11 repelling beads joined by 12 springs

Classical beads a to k move in three dimensions. Each of the springs ab, bc, be, cd, de, df, fg, gh, gk, hi, ij, ik has the energy r²/2, and each of the 55 pairs of beads adds 1/r, r being their distance. Springs can cross. Enclose the lowest energy E₀.

Bounds are rounded outwards (lower ones down, upper ones up), the best c down, and energies in other dimensions up. Gaps come from the printed bounds.

For any w > 0, 1/r ≥ m(w) − wr²/2 with m = (3/2)w^(1/3), and equality at w = 1/r³. Giving each pair a weight w leaves Σ m(w) plus a quadratic form in the positions, with the matrix Ω = L − L(w), where L is the springs' graph Laplacian and L(w) that of the weights. So Ω ⪰ 0 proves E₀ ≥ Σ m(w).

Equal weights. The degrees are 1, 3, 2, 3, 2, 2, 3, 2, 3, 1, 2, and det(λ − L) = λ(λ − 1)(λ − 2)²(λ³ − 8λ² + 16λ − 2)(λ⁴ − 11λ³ + 40λ² − 54λ + 22). Its lowest nonzero root, 0.1338, must cover the eigenvalue 11w of L(w), so w = 0.01216 (rounded down) and E₀ ≥ 18.97.

Paths. There are 12, 13, 8, 8, 6, 5, 2, 1 pairs at graph distances D = 1, 2, 3, 4, 5, 6, 7, 8. Try w = c/D³. By Cauchy–Schwarz a pair's r² is at most D times the sum of r² along a shortest path, so it loads each spring there by c/D², shared equally among such paths. The loads, divided by c, are
df fg: 1 + 3/4 + 5/9 + 7/16 + 6/25 + 5/36 + 2/49 + 1/64 = 3.1784
cd de gh gk: 1 + 2/4 + 2/9 + 3/16 + (5/2)/25 + (5/2)/36 + 1/49 + (1/2)/64 = 2.1074
ab ij: 1 + 2/4 + 1/9 + 1/16 + 1/25 + 2/36 + 1/49 + 1/64 = 1.8052
bc be hi ik: 1 + 2/4 + 1/9 + 1/16 + (3/2)/25 + (3/2)/36 + 1/49 + (1/2)/64 = 1.8035
Loads up to 1 keep Ω ⪰ 0, so c ≈ 0.3146. The unrounded c gives m ≈ 1.0202, 0.5101, 0.3401, 0.2551, 0.2040, 0.1700, 0.1457, 0.1275 and E₀ ≥ 26.12. Testing Ω directly allows c = 0.4001, for 28.30.

Free weights. E is convex in the Gram matrix of the beads, so its minimum in 10 dimensions is easy to find, and its unrounded distances give the best w, here rounded down.
pairs | D | r | w | m
ab ij | 1 | 1.224 | 0.545 | 1.225246
bc be hi ik | 1 | 1.231 | 0.535 | 1.217706
cd de gh gk | 1 | 1.294 | 0.461 | 1.158755
df fg | 1 | 1.566 | 0.26 | 0.957376
ac ae hj jk | 2 | 2.356 | 0.0764 | 0.636486
bd gi | 2 | 2.145 | 0.101 | 0.698551
ce hk | 2 | 1.331 | 0.423 | 1.125999
cf ef fh fk | 2 | 2.757 | 0.0477 | 0.543998
dg | 2 | 3.132 | 0.0325 | 0.478688
ad gj | 3 | 3.369 | 0.0261 | 0.444943
bf fi | 3 | 3.711 | 0.0195 | 0.403741
cg dh dk eg | 3 | 4.293 | 0.0126 | 0.349045
af fj | 4 | 4.935 | 0.00832 | 0.303948
bg di | 4 | 5.277 | 0.0068 | 0.284180
ch ck eh ek | 4 | 5.433 | 0.00623 | 0.276007
ag dj | 5 | 6.501 | 0.00363 | 0.230530
bh bk ci ei | 5 | 6.421 | 0.00377 | 0.233456
ah ak cj ej | 6 | 7.639 | 0.00224 | 0.196264
bi | 6 | 7.422 | 0.00244 | 0.201939
ai bj | 7 | 8.646 | 0.00154 | 0.173220
aj | 8 | 9.870 | 0.00104 | 0.151974
Ω has the diagonal 0.257, 1.246, 0.426, 1.623, 0.426, 1.234, 1.623, 0.426, 1.246, 0.257, 0.426, and exact elimination finds only the positive pivots 0.257, 0.441, 0.156, 0.352, 0.005, 0.303, 0.374, 0.09, 0.03, 0.003. So E₀ ≥ 30.974. Weights of 14 digits (0.01 s) give 30.990671, and with the best of 150 descents in 3D,
30.990671 ≤ E₀ ≤ 30.990672.

Relative to the upper bound, the gap is 39% with equal weights, 16% with paths, 8.7% with the best c and under 0.0001% with free weights. The relaxed optimum spans 3 dimensions (numerically), with Σx² = 110, 0.886, 0.886 along its principal axes. The best energies found in 1D (42.2300) and in 2D (30.9910) obey the same bound.